Ground-state bootstrap of a double well coupled to three harmonic modes

On the whole of ℝ⁴, with ħ = 1, H = ½(p_x² + p_y² + p_z² + p_w²) + V and
  V = 0.25(x² − 1)² + 0.5(y − x²)² + 2(z − x²/2)² + 2(w − x²)².
Bound the ground energy E₀ on both sides.

Bounds, including derived ones, are rounded outwards (lower ones down, upper ones up). Widths, growth factors and percentages come from the printed numbers, and keep two significant digits.

Expanded, V = 3.25x⁴ − x²y − 2x²z − 4x²w − 0.5x² + 0.5y² + 2z² + 2w² + 0.25. The ground state is invariant under x → −x. The partial derivatives of V are
  V_x = 13x³ − 2xy − 4xz − 8xw − x
  V_y = −x² + y
  V_z = −2x² + 4z
  V_w = −4x² + 4w
Stationarity, ⟨[H, O]⟩ = 0, gives
  O = xp_x: ⟨p_x²⟩ = 13⟨x⁴⟩ − 2⟨x²y⟩ − 4⟨x²z⟩ − 8⟨x²w⟩ − ⟨x²⟩
  O = yp_y: ⟨p_y²⟩ = −⟨x²y⟩ + ⟨y²⟩
  O = zp_z: ⟨p_z²⟩ = −2⟨x²z⟩ + 4⟨z²⟩
  O = wp_w: ⟨p_w²⟩ = −4⟨x²w⟩ + 4⟨w²⟩
  O = p_y: −⟨x²⟩ + ⟨y⟩ = 0
  O = p_z: −2⟨x²⟩ + 4⟨z⟩ = 0
So E₀ = ⟨ε⟩, with ε = 9.75x⁴ − 2.5x²y − 5x²z − 10x²w − x² + y² + 4z² + 4w² + 0.25.

Every state has ⟨O†O⟩ ≥ 0, and the ground state also has ⟨O†[H, O]⟩ ≥ 0, as O cannot lower its energy. For O = ∂_x + W, with a polynomial W, these are ⟨P⟩ ≥ 0 and ⟨N⟩ ≥ 0, where
  P = xV_x + W² − W_x, N = ½V_xx − 2WV_x + 0.5|∇W|², and likewise in the other variables.

From below:
  O = ∂_x + 0.4x: P₁ = 13x⁴ − 2x²y − 4x²z − 8x²w − 0.84x² − 0.4
  O = ∂_y + y − x²: P₂ = x⁴ − 3x²y + 2y² − 1
  O = ∂_z + 2z − x²: P₃ = x⁴ − 6x²z + 8z² − 2
  O = ∂_w + 2w − 2x²: P₄ = 4x⁴ − 12x²w + 8w² − 2
  ε − 0.5P₁ − 0.5P₂ − 0.5P₃ − 0.5P₄ = 0.25x⁴ − 0.58x² + 2.95
This equals 2.58 + vᵀGv, where the positive pivots of G's Gaussian elimination show that it is a sum of squares:
  v = (x², 1), G = [0.25, −0.29; −0.29, 0.37], pivots ≈ 0.25, 0.034
Hence E₀ ≥ 2.58.

From above:
  O = ∂_x + 8.7x: N₅ = −226.2x⁴ + 34.8x²y + 69.6x²z + 139.2x²w + 36.9x² − y − 2z − 4w + 37.345
  O = ∂_y + y: N₆ = 2x²y − 2y² + 1
  O = ∂_z + 2z: N₇ = 8x²z − 16z² + 4
  O = ∂_w + 2w + 0.1x²: N₈ = 0.8x⁴ + 15.2x²w + 0.02x² − 16w² + 4
  −ε − 0.0474N₅ − 0.54N₆ − 0.265N₇ − 0.266N₈ + 0.169V_y + 0.117V_z + 0.055V_w = 0.75908x⁴ − 0.22952x²y − 0.41904x²z − 0.64128x²w − 1.37738x² + 0.08y² + 0.24z² + 0.256w² + 0.2164y + 0.5628z + 0.4096w − 4.684153
This equals −5.5 + vᵀGv:
  v = (w, z, y, x², 1), G = [0.256, 0, 0, −0.32064, 0.2048; 0, 0.24, 0, −0.20952, 0.2814; 0, 0, 0.08, −0.11476, 0.1082; −0.32064, −0.20952, −0.11476, 0.75908, −0.68869; 0.2048, 0.2814, 0.1082, −0.68869, 0.815847], pivots ≈ 0.26, 0.24, 0.080, 0.0099, 0.077
Hence E₀ ≤ 5.5.

Give weight 1 to x and weight 2 to y, z, w and each momentum. Both conditions, for all O up to a total weight, and stationarity, for products of two such O, form a semidefinite program in the moments. Its least and greatest ⟨H⟩ bound E₀, and its duals are checked exactly. The width between the bounds is relative to the zero-point energy, E₀ − min V ≈ 3.39.

constraints | free moments | lower | upper | width | seconds
⟨V⟩ with position moments only | 14 | 0 | none | — | 0.01
weight 2, without ⟨O†[H, O]⟩ ≥ 0 | 8 | 2.61 | none | — | 0.03
weight 2 (10 operators) | 8 | 2.61 | 5.22 | 0.77 | 0.04
weight 3 (18 operators) | 24 | 3.3776 | 3.51 | 0.039 | 0.09
weight 4 (54 operators) | 62 | 3.38705 | 3.38786 | 2.4×10⁻⁴ | 1
weight 5 (90 operators) | 172 | 3.3872688 | 3.3872758 | 2.1×10⁻⁶ | 9

Trial states give E₀ ≤ 3.49 (Hartree product) and E₀ ≤ 3.3872736 (20 oscillator states a variable). The bootstrap's upper bound passes the first at weight 4.

With constraints left out at weight 4, each bound's distance from the opposite end of the best interval, [3.3872688, 3.3872736], grows by the factor in brackets:

restriction | lower | upper
momenta appear in no product | 3.307 (×360) | 4.72 (×2300)
⟨O†[H, O]⟩ ≥ 0 only to weight 3, stationarity kept | 3.3831 (×19) | 3.51 (×210)
⟨O†O⟩ only to weight 3 | 3.3841 (×14) | 3.3913 (×6.8)
no O of weight 4 acts on y | 3.38672 (×2.5) | 3.3955 (×14)
no O of weight 4 acts on z | 3.38695 (×1.4) | 3.3910 (×6.3)

The same constraints bound other means. The further columns are uncertified.

mean of | certified at weight 4 | a loose optimum at weight 2, without ⟨O†[H, O]⟩ ≥ 0 | Hartree product state
y | [0.30159, 0.30218] | 1.18 | 0.25
z | [0.15079, 0.15109] | 0.59 | 0.13
w | [0.30159, 0.30218] | 1.18 | 0.25
x² | [0.30159, 0.30218] | 1.18 | 0.25
y² | [0.61194, 0.61242] | 1.89 | 0.56
z² | [0.28185, 0.28197] | 0.60 | 0.27
w² | [0.37740, 0.37786] | 1.64 | 0.31
x²y² | [0.21228, 0.21308] | not fixed | 0.14
zw | [0.06370, 0.06393] | 0.70 | 0.032

The variance of z is at least 0.259, so the dipole sum rule makes its polarizability at least 4 × 0.259² ≥ 0.268. A Gaussian with variances 0.22, 0.5, 0.25 and 0.25, centred at (0, 0.22, 0.11, 0.22), gives E₀ ≤ 3.535, above the best upper bound by 4.4% of the zero-point energy. The harmonic approximation min V + ½Σω, with min V ≈ 0 and ω ≈ 0.42, 1.23, 2, 5.41, gives 4.53, which is provably too high.